Bounds on the charge gap of 1H-1,2,4-triazole in the Hubbard model

The molecule is C₂H₃N₃, with the SMILES c1nc[nH]n1. Its five heavy atoms, numbered in that order, have one π orbital each, and the five bonds are 1–2–3–4–5 and 1–5. The Hamiltonian is H = −t Σ hᵢⱼ + Σ εᵢnᵢ + U Σ nᵢ↑nᵢ↓, where hᵢⱼ = Σσ (c†ᵢσ cⱼσ + h.c.) hops along a bond. Here t = 1 and U = 2, so energies are in units of t. The site energy εᵢ is −0.5 on nitrogens 2 and 5, −2.5 on nitrogen 4, and 0 elsewhere.

E(N) is the lowest energy of this finite lattice model with N π electrons and any spin. We bound Δ = E(7) + E(5) − 2E(6), the model's ionization energy less its electron affinity.

Bounds are rounded outwards (lower ones down, upper ones up). Differences and percentages come from the printed numbers.

The Hückel levels are −3.291, −1.567, −0.892, 0.861 and 1.389, so six free electrons close a shell below a gap of 1.753. Atom by atom, the frontier orbitals are (0.37, −0.35, −0.51, −0.11, 0.68) at −0.892 and (0.36, 0.21, −0.65, 0.35, −0.52) at 0.861.

energy | N = 5 | N = 6 | N = 7 | second difference
free electrons | −10.608 | −11.500 | −10.639 | 1.753
least interaction energy | 0 | 2 | 4 | 0
best determinant found (upper bounds) | −7.936 | −7.691 | −5.746 | 1.700
numerical eigenvector (upper bounds) | −8.138 | −7.972 | −5.902 | 1.904

The numerical eigenvectors have spins 1/2, 0 and 1/2. To prove Δ > 0, lower bounds on E(5) and E(7) must add up to more than 2×(−7.972) = −15.944. For each N we minimize ⟨H⟩ over moments for which ⟨A†B⟩ is a positive semidefinite matrix and ⟨A†(Σnᵢ − N)⟩ = 0, and verify the dual solution in interval arithmetic. For N = 5 and 7 every multiplet has a member with total Sᶻ = ½, so that is fixed too. Operators that lead to an impossible sector are set to annihilate the state. Rung 0 draws A and B from 1, cᵢσ, nᵢ, nᵢ↑nᵢ↓, cᵢ↑cᵢ↓ and the spins Sᵢ, and each later rung adds a family, all together with adjoints, spin-rotated images and i ↔ j.

rung | added | most moments | seconds | E(5) ≥ | E(6) ≥ | E(7) ≥ | Δ ≥ | Δ ≤
0 | – | 145 | 0.2 | −9.433 | −9.447 | −6.639 | −0.128 | 4.854
1 | nᵢ↓cᵢ↑ on the 5 atoms | 205 | 0.2 | −8.340 | −8.079 | −6.033 | 1.571 | 2.118
2 | Sᶻᵢcⱼ↑ + S⁻ᵢcⱼ↓ on the 5 bonds | 410 | 0.6 | −8.203 | −8.008 | −5.936 | 1.805 | 1.976
3 | Sᶻᵢcₖ↑ + S⁻ᵢcₖ↓ on the 5 pairs i, k two bonds apart | 715 | 2.9 | −8.167 | −7.984 | −5.920 | 1.857 | 1.928
4 | c†ⱼ↓cᵢ↑cᵢ↓ on the 5 bonds | 1050 | 4.8 | −8.158 | −7.983 | −5.913 | 1.873 | 1.926
5 | c†c and cc on all 10 pairs (the D, Q and G conditions) | 1230 | 9.9 | −8.145 | −7.978 | −5.903 | 1.896 | 1.916
6 | nᵢcⱼ↑ on the 5 bonds | 1595 | 17 | −8.142 | −7.975 | −5.903 | 1.899 | 1.910

Rung 1 is the first to prove Δ > 0. By the last, six electrons are favoured over both 5 and 7 for every chemical potential between −7.972 + 8.142 = 0.170 and −5.903 + 7.972 = 2.069. From rung 2 on, the interaction provably widens the free gap of 1.753. Rung 2 shows that the determinants' 1.700 is too low. The last brackets on the three energies are 0.004, 0.003 and 0.001 wide, which makes that on Δ 0.011 wide, or 0.58% of the trial states' |Δ|.

Rung 6 gives these bounds when it is told less about the sector.

rung 6 with | E(5) ≥ | E(6) ≥ | E(7) ≥ | Δ ≥ | Δ ≤
no condition on Sᶻ | −8.149 | −7.975 | −5.905 | 1.890 | 1.910
only ⟨Σnᵢ⟩ = N | −8.149 | −7.975 | −5.905 | 1.890 | 1.910

These are some of the last rung's uncertified moments, with the trial states' in brackets.

moment | N = 5 | N = 6 | N = 7
⟨n₁⟩ | 0.846 (0.846) | 1.017 (1.017) | 1.154 (1.154)
⟨n₂⟩ | 1.046 (1.047) | 1.192 (1.193) | 1.339 (1.339)
⟨n₃⟩ | 0.691 (0.690) | 0.962 (0.961) | 1.248 (1.248)
⟨n₄⟩ | 1.578 (1.580) | 1.678 (1.678) | 1.849 (1.849)
⟨n₅⟩ | 0.838 (0.837) | 1.152 (1.151) | 1.409 (1.409)
Σ⟨nᵢ↑nᵢ↓⟩ | 1.055 (1.059) | 1.601 (1.604) | 2.272 (2.272)